A spin-1 Coulomb problem with Rashba coupling, in a Zeeman field

In effective atomic units, H = ½p² + (S_xp_y − S_yp_x) − S_z − 1/r, with spin-1 matrices S. Enclose E, the lowest level with J_z = L_z + S_z = 2, in the 2D continuum.

Bounds, including intermediate ones, are rounded outwards (lower ones down, upper ones up), and each ε up to which W ≥ 0 is proved is rounded down. Gaps and percentages come from the printed numbers.

Without the attraction, H₀ has the lowest band ½p² − √(p_y² + p_x² + 1²). At its minimum the spin lies along the field, and the energy is E₀ = −1.

Absorbing the coupling into a matrix gauge field costs at most (1 + 1)/2, so the diamagnetic inequality gives E ≥ −2 − 1 − 1 = −4. Giving 0.22p² to the attraction puts its lowest level in this sector, n = 3/2, at −(2/9)/0.44. Then the band of H₀ − 0.22p² starts at −1²/1.12 − 0.56·1²/2 = −821/700. Together, E ≥ −1.6780. From above, the trial function r e^(−λr) with n, m, spin = 3/2, 1, +1 has ⟨H⟩ = 0.5λ² − (2/3)λ − 1, and λ = 0.67 gives E ≤ −1.2222.

To prove E ≥ ε, show that H − ε has no negative eigenvalue. For a share t of the kinetic energy, write H − ε = [t(p² + λ²)/2 − 1/r] + W. The bracket is diagonal in the Sturmians, which are Coulomb functions with the common exponent λ and ⟨1/r⟩ = 1. Its entries are tλn − 1, with n = radial nodes + |m| + ½, so only the first few are negative. If W ≥ 0, then W ≥ WP(PWP)⁻¹PW for any projector P (Aronszajn), and with P on a few Sturmians that leaves a finite matrix. For one function φ, with w = ⟨s, Wφ⟩ on each Sturmian s, the determinant changes sign, so that one negative eigenvalue is lifted, if ⟨φ, Wφ⟩ + Σw²/(tλn − 1) < 0. Sturmians left out of a table have w = 0.

Take t = 0.38, λ = 1.5 and ε = −1.549. Then the band of H₀ − 0.19p² starts at −1²/1.24 − 0.62·1²/2 ≥ −1.11646. That is at least ε + tλ²/2 = −1.1215, so W ≥ 0. For the single Sturmian φ with n, m, spin = 3/2, 1, +1,
  Wφ = [1.395/r + 0.424 + (S_xp_y − S_yp_x) − S_z]φ.
The table has each operator's element between s and φ at λ = 1. By scaling, w is their sum with the weights 0.424/1.5 ≈ 0.28267, 1 and −1/1.5 ≈ −0.66667, plus 1.395 for s = φ.
s (n, m, spin) | overlap | S_xp_y − S_yp_x | S_z | w | tλn − 1 | w²/(tλn − 1)
3/2, 1, +1 | 3/2 | 0 | 3/2 | 0.81900 | −0.145 | −4.6259
5/2, 1, +1 | −√3/2 | 0 | −√3/2 | 0.33255 | 0.425 | 0.26021
5/2, 2, 0 | 0 | √6/2 | 0 | 1.2247 | 0.425 | 3.5292
The last column and ⟨φ, Wφ⟩ = 0.81900 add up to −0.017 < 0. That lifts the bracket's only negative entry, so E ≥ −1.549.

A mixture φ = Σ c·s does better, at t = 0.35, λ = 1.5 and ε = −1.499. Then the band of H₀ − 0.175p² starts at −1²/1.3 − 0.65·1²/2 = −569/520. That covers ε + tλ²/2 = −1.10525. With ⟨X⟩ for ⟨s, Xφ⟩ at λ = 1.5,
  w = ⟨s, Wφ⟩ = 0.975·n·c + 0.374⟨1⟩ + ⟨S_xp_y − S_yp_x⟩ − ⟨S_z⟩.
s (n, m, spin) | c | ⟨1⟩ | ⟨S_xp_y − S_yp_x⟩ | ⟨S_z⟩ | w | tλn − 1 | w²/(tλn − 1)
3/2, 1, +1 | 20 | 22.887 | −9.7980 | 22.887 | 5.125 | −0.2125 | −123.6
5/2, 1, +1 | −5 | −19.88 | 1.581 | −19.88 | 1.838 | 0.3125 | 10.81
5/2, 2, 0 | −8 | −14.079 | 28.368 | 0 | 3.602 | 0.3125 | 41.52
7/2, 1, +1 | 0 | 4.714 | 4.000 | 4.714 | 1.049 | 0.8375 | 1.314
7/2, 2, 0 | 1 | 8.296 | −7.906 | 0 | −1.391 | 0.8375 | 2.310
7/2, 3, −1 | 2 | 4.6667 | −15.492 | −4.6667 | −2.255 | 0.8375 | 6.072
9/2, 1, +1 | 0 | 0 | −0.8660 | 0 | −0.8660 | 1.3625 | 0.55
9/2, 2, 0 | 0 | −1.155 | −1.000 | 0 | −1.432 | 1.3625 | 1.505
9/2, 3, −1 | 0 | −1.7638 | 2.2913 | 1.7638 | −0.1322 | 1.3625 | 0.013
Here Σ cw = 58.59 and the last column sums to −59.51. Their total is negative, so E ≥ −1.499.

Now P takes all Sturmians with n ≤ N. The upper bound is Rayleigh–Ritz's in the same shells, with its own λ, and both are checked in interval arithmetic.
N | functions | λ | t | lower | upper | gap/binding | seconds, given λ
3/2 | 1 | 1.5 | 0.38 | −1.548 | −1.22 | 0.66 | 0.009
5/2 | 3 | 1.5 | 0.366 | −1.521 | −1.445 | 0.15 | 0.01
7/2 | 6 | 1.5 | 0.354 | −1.49685 | −1.4932 | 0.0074 | 0.01
11/2 | 12 | 1.5 | 0.354 | −1.495969 | −1.495920 | 9.9e-5 | 0.01
15/2 | 18 | 1.5 | 0.354 | −1.49595839 | −1.49595789 | 1.0e-6 | 0.01
The binding energy obeys 0.49595789 ≤ E₀ − E ≤ 0.49595839, and relative gaps use its lower end. The earlier lower bounds fall short of the best upper one by 505% (diamagnetic inequality), 37% (shared kinetic energy), 11% (one-function projection) and 0.61% (mixture).

Perturbation theory from −2/9 adds −1 at first order, and −1 (|m| = 2) at second order. Its total, −2.222, is below the best lower bound by 146% of the binding energy.

At N = 11/2 and λ = 1.5, a small t leaves more Sturmians with tλn < 1, and a large t makes W ≥ 0 fail sooner:
t | 1/(tλ) | W ≥ 0 is proved up to ε = | lower
0.04 | 16.7 | −1.0459 | none found
0.09 | 7.41 | −1.1058 | none found
0.2 | 3.33 | −1.2500 | −1.49609
0.354 | 1.88 | −1.4953 | −1.495969
0.67 | 0.995 | −2.4340 | −2.435

The best Ritz function's moments (uncertified), with the first trial's in brackets, are ⟨1/r⟩ ≈ 0.715 (0.447), ⟨r⟩ ≈ 1.75 (2.99), ⟨S_xp_y − S_yp_x⟩ ≈ −0.751 (0) and ⟨S_z⟩ ≈ 0.763 (1.00). The weights of abs(m) = 1, 2 and 3 are 0.7804, 0.2022 and 0.0174.

Other levels, bounded the same way:
sector | level | lower | upper | level − E ≥ | ≤
J_z = 1 | 1 | −3.39579 | −3.39578 | −1.89984 | −1.89982
J_z = 0 | 1 | −2.93921 | −2.93919 | −1.44326 | −1.44323
J_z = −1 | 1 | −1.87440 | −1.87439 | −0.37845 | −0.37843

Varying a factor on the coupling:
factor | E₀ | binding at least | at most
0.3 | −1 | 0.23827 | 0.23828
0.7 | −1 | 0.32971 | 0.32972
1 | −1 | 0.49595 | 0.49596
1.4 | −1513/1225 | 0.68070 | 0.68071